The three lowest ³S levels of Li⁺, with all forces screened at κ = 0.02

Two electrons move in continuous space around a fixed nucleus of charge 3. In atomic units,
H = p₁²/2 + p₂²/2 − 3exp(−0.02r₁)/r₁ − 3exp(−0.02r₂)/r₂ + exp(−0.02r₁₂)/r₁₂.
The ³S sector has L = 0, even parity and antisymmetry in the positions of 1 and 2. Its continuum starts at E∞, the screened 1s energy of Li²⁺. Enclose its lowest levels E₁ ≤ E₂ ≤ E₃, relative to the binding energies Bₖ = E∞ − Eₖ, taking the bound on E₄ from a homotopy.

Bounds and the final ranges are rounded outwards (lower ends down, upper ends up), but Ritz values along the path to the nearest. Gaps, shortfalls and margins come from the printed numbers, unless stated otherwise.

The start. Dropping exp(−0.02r₁₂)/r₁₂ leaves H(0), two electrons in −3exp(−0.02r)/r. Counting nodes in interval arithmetic gives −4.440298679 ≤ E∞ ≤ −4.440298678. Every other orbital lies above −1.1, and twice that exceeds E∞, so below E∞ one electron stays in 1s. Screening raises a level by between 0 and 0.06:
orbital | Coulomb | screened ≥ | Coulomb + 0.06
2s | −1.1250 | −1.0662 | −1.0650
3s | −0.5000 | −0.4427 | −0.4400
4s | −0.2813 | −0.2258 | −0.2213
5s | −0.1800 | −0.1269 | −0.1200
6s | −0.1250 | −0.0747 | −0.0650
7s | −0.0918 | −0.0445 | −0.0318
8s | −0.0703 | −0.0262 | −0.0103
9s | −0.0556 | −0.0149 | 0.0044
Adding E∞, the lowest ³S levels of H(0) are at least −5.5065 (1s2s), −4.8830 (1s3s), −4.6661 (1s4s), −4.5672 (1s5s), −4.5150 (1s6s), −4.4848 (1s7s), −4.4665 (1s8s) and −4.4552 (1s9s).

The homotopy. H(t) = H(0) + t exp(−0.02r₁₂)/r₁₂ increases with t, so a lower bound on a level holds for all later t. Each step picks a t at which level j is still under the known bound ρ on level j + 1, and bounds level j by Temple's inequality, Eⱼ ≥ ⟨H⟩ − σ²/(ρ − ⟨H⟩), for a function of 99 terms with variance σ². It starts from H(0)'s level 8, and rounds each bound down:
t | known | ⟨H(t)⟩ | σ² | new
0.475 | E₈ ≥ −4.4552 | −4.45575 | 2.63e-7 | E₇ ≥ −4.4563
0.89 | E₇ ≥ −4.4563 | −4.45716 | 7.68e-7 | E₆ ≥ −4.4581
1 | E₆ ≥ −4.4581 | −4.46801 | 1.48e-6 | E₅ ≥ −4.4682
1 | E₅ ≥ −4.4682 | −4.49008 | 5.73e-5 | E₄ ≥ −4.4927
So the index falls from 8 to 4, and that level's Ritz value at t = 1 is −4.4926.

The lowest Ritz values along the path, in the homotopy's space of 99 terms:
t | E₁ | E₂ | E₃ | E₄ | E₅
0 | −5.5065 | −4.8829 | −4.6661 | −4.5672 | −4.5149
0.25 | −5.3735 | −4.8196 | −4.6308 | −4.5457 | −4.5011
0.5 | −5.2466 | −4.7604 | −4.5983 | −4.5261 | −4.4887
0.75 | −5.1260 | −4.7053 | −4.5685 | −4.5084 | −4.4777
1 | −5.0120 | −4.6547 | −4.5415 | −4.4926 | −4.4680

Temple and Lehmann. Take the bound on E₄ as ρ = −4.4927. No level lies between E₃ and ρ, so (H − E₃)(H + 4.4927) ≥ 0. Any ψ with ⟨H⟩ < −4.4927 and variance σ² then gives E₃ ≥ ⟨H⟩ − σ²/(−4.4927 − ⟨H⟩). Temple's bound uses the third Rayleigh–Ritz function, and Lehmann's the function that maximizes the right-hand side, among
ψ = P(Ω) exp(−3r₁ − 0.38r₂) + P(Ω − 2) exp(−4.5r₁ − 4.5r₂) − (1 ↔ 2),
where each P(n) is any polynomial of degree n in r₁, r₂, r₁₂ (absent for n < 0). The table gives the Ritz upper bound, that function's variance, the two lower bounds, and the gap from Lehmann to Ritz.
Ω | terms | Ritz | σ² | Temple | Lehmann | gap/B₃ | seconds
1 | 4 | −0.03 | 8.41 | – | – | – | 0.03
2 | 10 | −4.5102 | 0.478 | −32 | −4.63 | 1.2 | 0.04
3 | 21 | −4.5315 | 0.0985 | −7.1 | −4.546 | 0.14 | 0.1
4 | 38 | −4.5388 | 0.0400 | −5.41 | −4.5420 | 0.032 | 0.3
5 | 63 | −4.54106 | 0.0102 | −4.76 | −4.54181 | 0.0074 | 0.8
6 | 97 | −4.54144 | 0.00172 | −4.577 | −4.54172 | 0.0028 | 2
7 | 142 | −4.541491 | 2.34e-4 | −4.5463 | −4.541581 | 8.9e-4 | 4
8 | 199 | −4.541496 | 2.95e-5 | −4.54211 | −4.541515 | 1.9e-4 | 8
Up to Ω = 1 the Ritz value exceeds −4.4927, so no lower bound is given. At Ω = 3, by the unrounded values, Lehmann gives up about 0.0051 in ⟨H⟩ to cut σ² from 0.0985 to 6.40e-4. Interval arithmetic certifies −4.541515 ≤ E₃ ≤ −4.541496, and the upper bound gives the scale B₃ ≈ 0.1012.

A certificate of 10 terms:
ψ = (1 − 1.77r₂ + 1.129r₂² − 0.2534r₂³ − 0.00003543r₁r₂r₁₂ + 0.01647r₂⁴ − 0.0001339r₁r₂³ + 0.0001383r₁r₂²r₁₂) exp(−3r₁ − 0.38r₂) + (−0.7064r₂ − 1.803r₂²) exp(−4.5r₁ − 4.5r₂) − (1 ↔ 2)
has ⟨H⟩ ≈ −4.508649 and σ² ≈ 5.335e-4. Subtracting 5.335e-4/0.015949 gives E₃ ≥ −4.54210, which is 0.0060 B₃ short of the upper bound. Refitting without each term in turn, with unrounded coefficients, multiplies the shortfall by 2.2, 2.0, 2.6, 4.5, 1.0, 8.6, 1.0, 1.0, 1.2, 1.1.

What mattered for E₃. With the space at Ω = 6 restricted in one way at a time, the unrounded bounds lie this far from the unrounded Ritz value at Ω = 8, in units of B₃:
restriction | terms | Ritz above | Lehmann below
full space | 97 | 5.1e-4 | 0.0021
without exp(−4.5r₁ − 4.5r₂) | 84 | 0.0022 | 0.0034
no r₁₂ in P | 34 | 0.0016 | 0.0034
even powers of r₁₂ in P | 58 | 8.7e-4 | 0.0022
P linear in r₁₂ | 59 | 5.2e-4 | 0.0022
P quadratic in r₁₂ | 76 | 5.1e-4 | 0.0021

Level 2. The lower bound on E₃, rounded down, now serves as ρ = −4.542, with
ψ = P(Ω) exp(−3r₁ − 0.87r₂) + P(Ω − 2) exp(−4.5r₁ − 4.5r₂) − (1 ↔ 2).
Ω | terms | Ritz | σ² | Temple | Lehmann | gap/B₂ | seconds
1 | 4 | −4.14 | 5.22 | – | – | – | 0.05
2 | 10 | −4.644 | 0.0349 | −4.99 | −4.694 | 0.23 | 0.09
3 | 21 | −4.6541 | 0.00361 | −4.687 | −4.6559 | 0.0084 | 0.2
4 | 38 | −4.65464 | 3.24e-4 | −4.6576 | −4.65480 | 7.5e-4 | 0.4
5 | 63 | −4.654657 | 9.28e-6 | −4.654740 | −4.654680 | 1.1e-4 | 1
6 | 97 | −4.6546575 | 2.07e-6 | −4.654676 | −4.6546621 | 2.1e-5 | 2
7 | 142 | −4.65465756 | 2.01e-7 | −4.6546594 | −4.65465807 | 2.4e-6 | 5
Up to Ω = 1 the Ritz value exceeds −4.542, so no lower bound is given. At Ω = 2, by the unrounded values, Lehmann gives up about 0.0029 in ⟨H⟩ to cut σ² from 0.0349 to 0.00514. So −4.65465807 ≤ E₂ ≤ −4.65465756, and the upper bound gives the scale B₂ ≈ 0.2144.

A certificate of 9 terms:
ψ = (1 − 2.1r₂ − 0.11r₁₂ + 0.51r₂² + 0.047r₁r₂ − 0.059r₁r₁₂ + 0.019r₁₂² + 0.0029r₁r₁₂² + 0.011r₂⁴) exp(−3r₁ − 0.87r₂) − (1 ↔ 2)
has ⟨H⟩ ≈ −4.65464 and σ² ≈ 4.74e-4. Subtracting 4.74e-4/0.11264 gives E₂ ≥ −4.6589, which is 0.020 B₂ short of the upper bound. Refitted without each term in turn, the shortfall grows by factors of 10, 12, 4.4, 5.9, 1.5, 1.6, 2.8, 1.2, 10.

Uncertified moments of three trial functions for E₂, where a cusp is the mean logarithmic slope of ψ at contact:
function | Ritz, Ω = 2 | Lehmann, Ω = 2 | Ritz, Ω = 7
⟨r₁⟩ = ⟨r₂⟩ | 2.814 | 2.730 | 3.246
⟨r₁₂⟩ | 5.165 | 5.000 | 6.021
⟨1/r₁₂⟩ | 0.2541 | 0.2726 | 0.2128
cusp in r₁ (Kato's value: −3) | −3.032 | −3.002 | −3.000

Level 1. The lower bound on E₂, rounded down, now serves as ρ = −4.655, with
ψ = P(Ω) exp(−3r₁ − 1.7r₂) + P(Ω − 2) exp(−4.5r₁ − 4.5r₂) − (1 ↔ 2).
Ω | terms | Ritz | σ² | Temple | Lehmann | gap/B₁ | seconds
0 | 1 | −4.08 | 12.1 | – | – | – | 0.03
1 | 4 | −4.946 | 0.561 | −6.9 | −5.38 | 0.76 | 0.05
2 | 10 | −5.005 | 0.0692 | −5.21 | −5.024 | 0.033 | 0.06
3 | 21 | −5.01154 | 0.00904 | −5.037 | −5.01241 | 0.0015 | 0.2
4 | 38 | −5.011966 | 5.94e-4 | −5.0137 | −5.012007 | 7.2e-5 | 0.4
6 | 97 | −5.01198829 | 1.59e-6 | −5.0119928 | −5.01198863 | 5.9e-7 | 2
Up to Ω = 0 the Ritz value exceeds −4.655, so no lower bound is given. At Ω = 2, by the unrounded values, Lehmann gives up about 0.0083 in ⟨H⟩ to cut σ² from 0.0692 to 0.00897. So −5.01198863 ≤ E₁ ≤ −5.01198829, and the upper bound gives the scale B₁ ≈ 0.5717.

A certificate of 8 terms:
ψ = (r₁₂ + 15r₂² − 1.6r₂³ + 1.9r₂²r₁₂ − 0.8r₂r₁₂² + 1.2r₂⁴ − 0.73r₁r₂³ + 0.73r₁r₂²r₁₂) exp(−3r₁ − 1.7r₂) − (1 ↔ 2)
has ⟨H⟩ ≈ −5.01138 and σ² ≈ 8.85e-4. Subtracting 8.85e-4/0.35638 gives E₁ ≥ −5.0139, which is 0.0033 B₁ short of the upper bound. Refitted without each term in turn, the shortfall grows by factors of 2.5, 69, 1.6, 2.9, 2.4, 4.6, 2.6, 2.6.

Where the slack in E₁ is. By quadrature, each range of the larger distance holds these shares of the Ritz function's probability and variance:
max(r₁, r₂) | probability at Ω = 4 | σ² at Ω = 2 | σ² at Ω = 4
below 0.2 | < 0.1% | 7.5% | 30.5%
0.2 to 0.7 | 0.3% | 38.9% | 35.3%
0.7 to 3 | 73.0% | 44.5% | 20.8%
3 to 6 | 26.4% | 9.0% | 11.0%
above 6 | 0.3% | 0.1% | 2.4%

What the starting level buys:
start at t = 0 | steps in t | E₄ ≥ | margin over E₃'s upper bound, in B₃
E₄ ≥ −4.5672 | none | −4.5672 | too low
E₅ ≥ −4.515 | 0.635 | −4.5179 | 0.23
E₆ ≥ −4.4848 | 0.565, 1 | −4.4931 | 0.48
E₇ ≥ −4.4665 | 0.515, 0.97, 1 | −4.4928 | 0.48
E₈ ≥ −4.4552 | 0.475, 0.89, 1, 1 | −4.4927 | 0.48

What follows. One unit of energy is about 27.211 eV, and the approximate values come from the lower ends. The last 2 columns show how far each lower bound falls short of the best upper one, divided by that level's scale.
k | Bₖ | ≈ Bₖ in eV | H(0) | Lehmann
1 | 0.57168961 to 0.57168996 | 15.6 | 0.86 | 5.9e-7
2 | 0.21435888 to 0.21435940 | 5.83 | 1.1 | 2.4e-6
3 | 0.101197 to 0.101217 | 2.75 | 1.2 | 1.9e-4
The fourth ³S level is bound by at most 0.053.